The best shape of cluster for the spinless t–V model on the three-leg ladder at n = 1/2

Spinless fermions move on an infinite one-dimensional lattice with sites A, B and C in each cell. Each cell's bonds, with the far end's cell offset in brackets, are of three types:
  α (legs): A–A(1), C–C(1)
  β (legs): B–B(1)
  γ (rungs): A–B, B–C
Coordination numbers are 3 for A and C, and 4 for B.

  H = Σ_bonds [−t T_ij + V q_i q_j],

with T_ij = c†_i c_j + h.c. and q_i = n_i − ½. Here t = 1 and V = 1. There are n = 1/2 fermions per site, or 3/2 per cell, and e is the ground-state energy per site.

Which of these clusters of nine sites gives the highest lower bound on e? Sites are named by position, so B1 is site B of cell 1.
  (a) A0 A1 A2 A3 A4 A5 A6 B6 B7
  (b) A0 A1 A2 A3 B3 B4 A5 B5 B6
  (c) A0 A1 B1 B2 A3 B3 B4 C4 B5
  (d) A0 B0 C0 B1 A2 B2 A3 A4 B4
  (e) A0 A1 B1 C1 B2 A3 B3 C3 B4
  (f) B0 A1 B1 A2 B2 A3 B3 B4 B5
  (g) A0 B0 A1 B1 C1 A2 B2 C2 A3
  (h) A0 B0 A1 B1 C1 A2 B2 C2 B3
  (i) A0 B0 C0 A1 B1 C1 A2 B2 C2

Bounds are rounded outwards (lower ones down, upper ones up). Gaps come from the printed numbers.

Averaging a ground state over the lattice's symmetries keeps its energy and gives equivalent terms equal means. The equivalent sites are A ~ C. So if a cluster operator h has the same total coefficient, for each type of term, as one cell of H, then 3e = ⟨h⟩, which is at least the lowest level λ of h over all sectors of particle number. Particle–hole symmetry makes a chemical potential unnecessary. A cluster's means refer to the lowest state of h, or to a mixture if there are several. A cell has two α bonds, one β bond and two γ bonds, so with the sites numbered as listed, equal weights are:
cluster | bonds | shape | weight of a bond (α, β, γ) | of a site (A, B)
(a) | α 12 23 34 45 56 67, β 89, γ 78 | path | 1/3, 1, 2 | 2/7, 1/2
(b) | α 12 23 34, β 56 68 89, γ 45 78 | tree | 2/3, 1/3, 1 | 2/5, 1/4
(c) | α 12, β 34 46 67 79, γ 23 56 78 | tree | 2, 1/4, 2/3 | 1/2, 1/5
(d) | α 57 78, β 24 46, γ 12 23 56 89 | tree | 1, 1/2, 1/2 | 2/5, 1/4
(e) | α 12, β 35 57 79, γ 23 34 67 78 | tree | 2, 1/3, 1/2 | 2/5, 1/4
(f) | α 24 46, β 13 35 57 78 89, γ 23 45 67 | two 4-rings, three dangling sites | 1, 1/5, 2/3 | 2/3, 1/6
(g) | α 13 36 58 69, β 24 47, γ 12 34 45 67 78 | three 4-rings, one dangling site | 1/2, 1/2, 2/5 | 1/3, 1/3
(h) | α 13 36 58, β 24 47 79, γ 12 34 45 67 78 | three 4-rings, one dangling site | 2/3, 1/3, 2/5 | 2/5, 1/4
(i) | α 14 36 47 69, β 25 58, γ 12 23 45 56 78 89 | four 4-rings | 1/2, 1/2, 1/3 | 1/3, 1/3

Upper bounds come from trial states. Uncorrelated sites, filled at random, have energy 0. A Hartree–Fock state in a doubled cell (densities that differ by up to 0.60 on equivalent sites) gives e ≤ −0.8702. Matrix-product states of bond dimension 16, 40 and 100 give e ≤ −0.8732, −0.8766 and −0.8769. A gap is the distance from a lower bound to −0.8769, relative to the energy 0.8769 gained over the uncorrelated sites.

N lists the particle numbers in one optimal mixture, with uncertified probabilities.
cluster | equal weights | optimized weights | gap | N | seconds
(a) | −1.3855 | −1.3197 | 50% | 4 (0.50), 5 (0.50) | 0.3
(b) | −1.3502 | −1.2836 | 46% | 4 (0.50), 5 (0.50) | 0.2
(c) | −1.5477 | −1.3337 | 52% | 4 (0.50), 5 (0.50) | 0.2
(d) | −1.2740 | −1.2287 | 40% | 4 (0.50), 5 (0.50) | 0.2
(e) | −1.4210 | −1.2903 | 47% | 2 (0.01), 3 (0.43), 4 (0.06), 5 (0.06), 6 (0.43), 7 (0.01) | 0.2
(f) | −1.1005 | −1.0045 | 15% | 3 (0.11), 4 (0.39), 5 (0.39), 6 (0.11) | 0.3
(g) | −1.0356 | −0.9648 | 10% | 3 (0.02), 4 (0.48), 5 (0.48), 6 (0.02) | 0.4
(h) | −1.0767 | −0.9866 | 13% | 4 (0.496), 5 (0.496), others (0.008) | 0.4
(i) | −1.0288 | −0.9873 | 13% | 4 (0.50), 5 (0.50) | 0.1

Cluster (g) is best after optimization, while with equal weights (i) is best. More bonds do not settle it: (i) has 12, against 11 in (g). Reweighting helps (c) most, by 0.2140.

The weights of (c) round to
  h = −2 T_12 − 0.03 T_34 − 0.25 T_46 − 0.48 T_67 − 0.24 T_79 − 1.53 T_23 − 0.23 T_56 − 0.24 T_78 + 2 q_1 q_2 + 0.27 q_4 q_6 + 0.48 q_6 q_7 + 0.25 q_7 q_9 + 1.52 q_2 q_3 + 0.24 q_5 q_6 + 0.24 q_7 q_8.
With 0, 1, 2, … fermions the lowest levels are about 1.25, −2.64, −3.73, −3.980, −4.001, −4.001, −3.980, −3.73, −2.64, 1.25. The proved minimum gives e ≥ −4.0010/3 ≥ −1.3337.

The weights of (h) round to
  h = −0.78 T_13 − 1.11 T_36 − 0.11 T_58 − 0.1 T_24 − 0.65 T_47 − 0.25 T_79 − 0.13 T_12 − 0.9 T_34 − 0.11 T_45 − 0.61 T_67 − 0.25 T_78 + 1.04 q_1 q_3 + 1.09 q_3 q_6 − 0.13 q_5 q_8 + 0.1 q_2 q_4 + 0.46 q_4 q_7 + 0.44 q_7 q_9 − 0.27 q_1 q_2 + 1.25 q_3 q_4 + 0.08 q_4 q_5 + 0.46 q_6 q_7 + 0.48 q_7 q_8.
The levels are about 1.25, −1.80, −2.91, −2.963, −2.960, −2.960, −2.963, −2.91, −1.80, 1.25. The proved minimum gives e ≥ −2.9630/3 ≥ −0.9877. A separate certificate, not shown, has less rounded coefficients, and its own minimum over all particle numbers gives −0.9866.

For (g), h is the sum over rows of the coefficient times the average of the operators.
operators | equal share | mean at equal shares (uncertified) | optimized coefficient, rounded
T_ij on α bonds, total −2:
  T_13 | 1/4 | 0.78 | −0.44
  T_36 | 1/4 | 0.43 | −0.87
  T_58 | 1/4 | 0.89 | −0.14
  T_69 | 1/4 | 0.75 | −0.55
T_ij on β bonds, total −1:
  T_24 | 1/2 | 0.68 | −0.39
  T_47 | 1/2 | 0.59 | −0.61
T_ij on γ bonds, total −2:
  T_12 | 1/5 | 0.34 | −0.26
  T_34 | 1/5 | 0.03 | −0.75
  T_45 | 1/5 | 0.12 | −0.29
  T_67 | 1/5 | 0.37 | −0.53
  T_78 | 1/5 | 0.22 | −0.17
q_i q_j on α bonds, total 2:
  q_1 q_3 | 1/4 | −0.19 | 0.26
  q_3 q_6 | 1/4 | −0.08 | 1.4
  q_5 q_8 | 1/4 | −0.22 | −0.19
  q_6 q_9 | 1/4 | −0.17 | 0.53
q_i q_j on β bonds, total 1:
  q_2 q_4 | 1/2 | −0.16 | 0.56
  q_4 q_7 | 1/2 | −0.14 | 0.44
q_i q_j on γ bonds, total 2:
  q_1 q_2 | 1/5 | −0.09 | −0.13
  q_3 q_4 | 1/5 | −0.05 | 1.02
  q_4 q_5 | 1/5 | −0.05 | 0.37
  q_6 q_7 | 1/5 | −0.07 | 0.62
  q_7 q_8 | 1/5 | −0.07 | 0.12
The levels are about 1.25, −1.45, −2.58, −2.897, −2.894, −2.894, −2.897, −2.58, −1.45, 1.25. The proved minimum gives e ≥ −2.8967/3 ≥ −0.9656. A separate certificate with less rounded coefficients gives −0.9648. Equal weights let ⟨T_58⟩ exceed ⟨T_36⟩ by 0.46, and the optimum brings both to about 0.61.

The gap 0.0879 of (g) splits among the terms of H by the difference of their uncertified means:
term | coefficient per site | mean in the bound | in the best trial state | part of the gap
T_ij on α bonds | −2/3 | 0.6110 | 0.4945 | 0.078
T_ij on β bonds | −1/3 | 0.5734 | 0.3732 | 0.067
T_ij on γ bonds | −2/3 | 0.2711 | 0.3410 | −0.047
q_i q_j on α bonds | 2/3 | −0.1397 | −0.1284 | 0.008
q_i q_j on β bonds | 1/3 | −0.1309 | −0.1178 | 0.004
q_i q_j on γ bonds | 2/3 | −0.0733 | −0.1061 | −0.022

Two shapes can share H, each adding its own λ. Pairing (g) with (a), (b), (c), (d), (e), (f), (h) or (i) gains nothing at this precision.

Result: −0.9648 ≤ e ≤ −0.8769, a gap of 10%. The lower bound comes from the separate certificate for cluster (g).

With V set to zero, the optimized bounds become (a) −1.1138, (b) −1.0841, (c) −1.1220, (d) −1.0432, (e) −1.0780, (f) −0.8536, (g) −0.8175, (h) −0.8436 and (i) −0.8373, so the lead is unchanged.